Where the heavier nuclei go in HeH₄⁵⁺ as a piece of the body-centred cubic lattice

Sites 1–5 are fixed at (0,0,0), (0,2,0), (1,1,1), (2,0,0) and (2,2,2), in units of 2.2/√3. Arrangement I has He on 1; II has He on 2; III has He on 3; IV has He on 5. The other sites hold protons. An electron in ℝ³ has H = −½Δ − Σ Zᵢ/rᵢ in atomic units, Zᵢ being the 5 charges and rᵢ its distances to them. How do I, II, III and IV rank by the ground energy E, and by E + U with the nuclear repulsion U?

Bounds are rounded outwards (lower ones down, upper ones up). Differences and the percentage come from the printed bounds.

First, each one's point group, its repulsion, and the upper bound from an atomic orbital exp(−Zᵢrᵢ) on the best site:
I (Cs): U = 5/2.2 + 4/√(19.36/3) + 3/√(38.72/3) + 2/4.4 is in [5.13691, 5.13692]. Site 1 feels the potential 1/2.2 + 2/2.54 + 1/4.4 ≈ 1.47, and gives E ≤ −3.46.
II (C₁): U = 5/2.2 + 3/√(19.36/3) + 5/√(38.72/3) + 1/4.4 is in [5.07269, 5.07270]. Site 2 feels the potential 1/2.2 + 1/2.54 + 2/3.59 ≈ 1.41, and gives E ≤ −3.40.
III (Cs): U = 8/2.2 + 2/√(19.36/3) + 3/√(38.72/3) + 1/4.4 is in [5.48598, 5.48599]. Site 3 feels the potential 4/2.2 ≈ 1.82, and gives E ≤ −3.81.
IV (Cs): U = 5/2.2 + 2/√(19.36/3) + 5/√(38.72/3) + 2/4.4 is in [4.90632, 4.90633]. Site 5 feels the potential 1/2.2 + 2/3.59 + 1/4.4 ≈ 1.24, and gives E ≤ −3.23.

By Lieb's monotonicity theorem, E can't fall if none of the 10 distances shrinks. No matching of equal nuclei does that for any two of I, II, III and IV.

Write E = −k²/2. Relative to −½Δ + k²/2, each k/rᵢ has the eigenvalue 1/n on the nth shell of Sturmians (hydrogen orbitals with exponent k) about its site. Raising these to 1/(N+1) past shell N can only strengthen the attraction, and dropping them only weaken it, so finite matrices enclose E (Birman–Schwinger). The table has these enclosures, and how many of the 6 pairs they order.
N | I | II | III | IV | by E | by E+U | time
2 | [−5.56, −2.22] | [−5.56, −2.18] | [−5.56, −2.35] | [−5.56, −2.11] | 0 | 0 | 0.1 s
4 | [−4.04, −2.97] | [−4.01, −2.87] | [−4.15, −3.33] | [−3.98, −2.68] | 0 | 0 | 0.2 s
6 | [−3.70, −3.26] | [−3.64, −3.20] | [−3.94, −3.68] | [−3.53, −2.98] | 2 | 0 | 0.4 s
9 | [−3.57, −3.41] | [−3.51, −3.35] | [−3.864, −3.778] | [−3.36, −3.15] | 4 | 0 | 3.0 s

N = 9 leaves open I/II, II/IV in E, and I/II, I/III, I/IV, II/III, II/IV, III/IV in E + U. The ground state is invariant under its point group, and the same shells give a floor ρ under the second invariant level. So an invariant Gaussian trial function with variance σ² has Temple's E ≥ ⟨H⟩ − σ²/(ρ − ⟨H⟩).
I: 359 functions (12 s) give E ≤ ⟨H⟩ ≤ −3.509003 and σ² ≤ 0.000156; with ρ = −2.7, E(I) ≥ −3.509003 − 0.000156/0.809003 ≥ −3.50920.
II: 565 functions (16 s) give E ≤ ⟨H⟩ ≤ −3.444251 and σ² ≤ 0.000124; with ρ = −2.71, E(II) ≥ −3.444251 − 0.000124/0.734251 ≥ −3.44442.
III: 359 functions (14 s) give E ≤ ⟨H⟩ ≤ −3.828904 and σ² ≤ 0.000187; with ρ = −2.52, E(III) ≥ −3.828904 − 0.000187/1.308904 ≥ −3.82905.
IV: 359 functions (13 s) give E ≤ ⟨H⟩ ≤ −3.273219 and σ² ≤ 0.000103; with ρ = −2.71, E(IV) ≥ −3.273219 − 0.000103/0.563219 ≥ −3.27341.

With the best bounds above, the differences in E are I − III in [0.31970, 0.32005], II − I in [0.06458, 0.06495] and IV − II in [0.17084, 0.17121]. So III < I < II < IV. The widest enclosure is 0.035% of the least difference between III and IV, 0.555494. The differences in E + U are II − I in [0.00035, 0.00074], IV − II in [0.00446, 0.00485] and III − IV in [0.02381, 0.02418]. So I < II < IV < III. I beats II, I beats IV and II beats IV in spite of more repulsion.